Bottom of the lowest band, from local energies, in a face-centred cubic lattice with space group Fd3̄c

A particle in the infinite continuum has H = −∇² + V, where

V = −12 C₁ + 2 C₂
C₁ = cos 4x + cos 4y + cos 4z
C₂ = cos(5x + 3y + z) + cos(5x + 3y − z) − cos(5x − 3y + z) + cos(5x − 3y − z) − cos(5x + y + 3z) + cos(5x + y − 3z) − cos(5x − y + 3z) − cos(5x − y − 3z) + cyclic

Lengths are in units of a/2π and energies of (2πħ/a)²/2m, for a cube of side a. Reciprocal vectors G = (h, j, l) have integer entries that are all even or all odd, and |G|² = h² + j² + l². Bound the least energy E₀, which is measured from V's mean. “+ cyclic” adds the two images, under x → y → z → x, of all the terms before it in its sum.

Bounds are rounded outwards (lower ones down, upper ones up). Percentages come from the printed numbers.

Term by term V ≥ −(12×3 + 2×24) = −84, and subdividing the cell proves V ≥ v = −36.1. To improve on E₀ ≥ −36.1, write H = (∇ + ∇S)†·(∇ + ∇S) + ε, with S real and periodic. Here ε = V + ∇²S − |∇S|² is the local energy of exp(−S). The first term is nonnegative and annihilates exp(−S), so min ε ≤ E₀ ≤ max ε (Barta).

Build S from C₁. Each symmetrized wave C below has −∇²C = tC, so its coefficient in ∇Cᵢ·∇Cⱼ is that in CᵢCⱼ times (tᵢ + tⱼ − t)/2.

wave | t | size at most
C₁ | 16 | 3
C₂ | 35 | 24
C₃ = cos(4x + 4y) + cos(4x − 4y) + cyclic | 32 | 6
C₄ = cos 8x + cos 8y + cos 8z | 64 | 3

C₁² = 3/2 + C₃ + (1/2) C₄, so |∇C₁|² = 24 − 8 C₄

For S = s₁C₁, ε has mean −24 s₁², and its terms include C₁ times −12 − 16 s₁ and C₂ times 2.

The coefficient −0.75 would make ∇²S cancel those terms of V. Tuned for a term-by-term estimate, S = −0.5 C₁ gives
ε = −6 − 4 C₁ + 2 C₂ + 2 C₄.
The waves add up to at most 66.00 in size, so E₀ ≥ −72.0, which is no better than v.

Tuned for the true minimum, S = −0.25 C₁ gives
ε = −1.5 − 8 C₁ + 2 C₂ + 0.5 C₄.
At (0, 0, 0), ε ≈ −24.0, and subdivision proves −26.1 ≤ ε ≤ 25 everywhere.

Since min ε is concave in S, it can be maximized numerically, and then proved by subdivision. The listed waves join S in order of their terms' sizes in the last ε above. The shortfall is measured from the upper end of −11.80 ≤ E₀ ≤ −11.79, which Ritz's method and a Schur complement give in 525 fully symmetric functions (the ground state is positive, so it has that symmetry).

waves in S | rounded coefficient of C₁ | E₀ ≥ | relative shortfall | time
C₁ | −0.25 | −26.1 | 121% | 0.3 s
+ C₂, C₄ | −0.50 | −15.2 | 29% | 0.8 s
+ C₃ | −0.49 | −15.1 | 28% | 0.8 s

Second-order perturbation theory gives −12²×(3/2)/16 − 2²×12/35 ≈ −14.87, which is provably too low, by about 26% of |E₀|.

Scale V by λ, and compare the first row's bound and relative shortfall with those of the Schur complement on the 7 functions of least t, which lowers λV among the rest to a floor proved afresh for each λ. Barta's bounds use the unrounded coefficients.

λ | E₀ at most | floor of λV | rounded coefficient in S | Barta | Schur
0.25 | −0.90972 | −9.01 | −0.12 | −5.819 (540%) | −0.91020 (0.053%)
1 | −11.79 | −36.1 | −0.25 | −26.1 (121%) | −12.43 (5.4%)
4 | −89.7 | −145 | −0.60 | −115.1 (28%) | −131.6 (47%)
16 | −463 | −577 | −1.5 | −505 (9.1%) | −662 (43%)

Barta's bound is the higher only at λ = 4 and 16.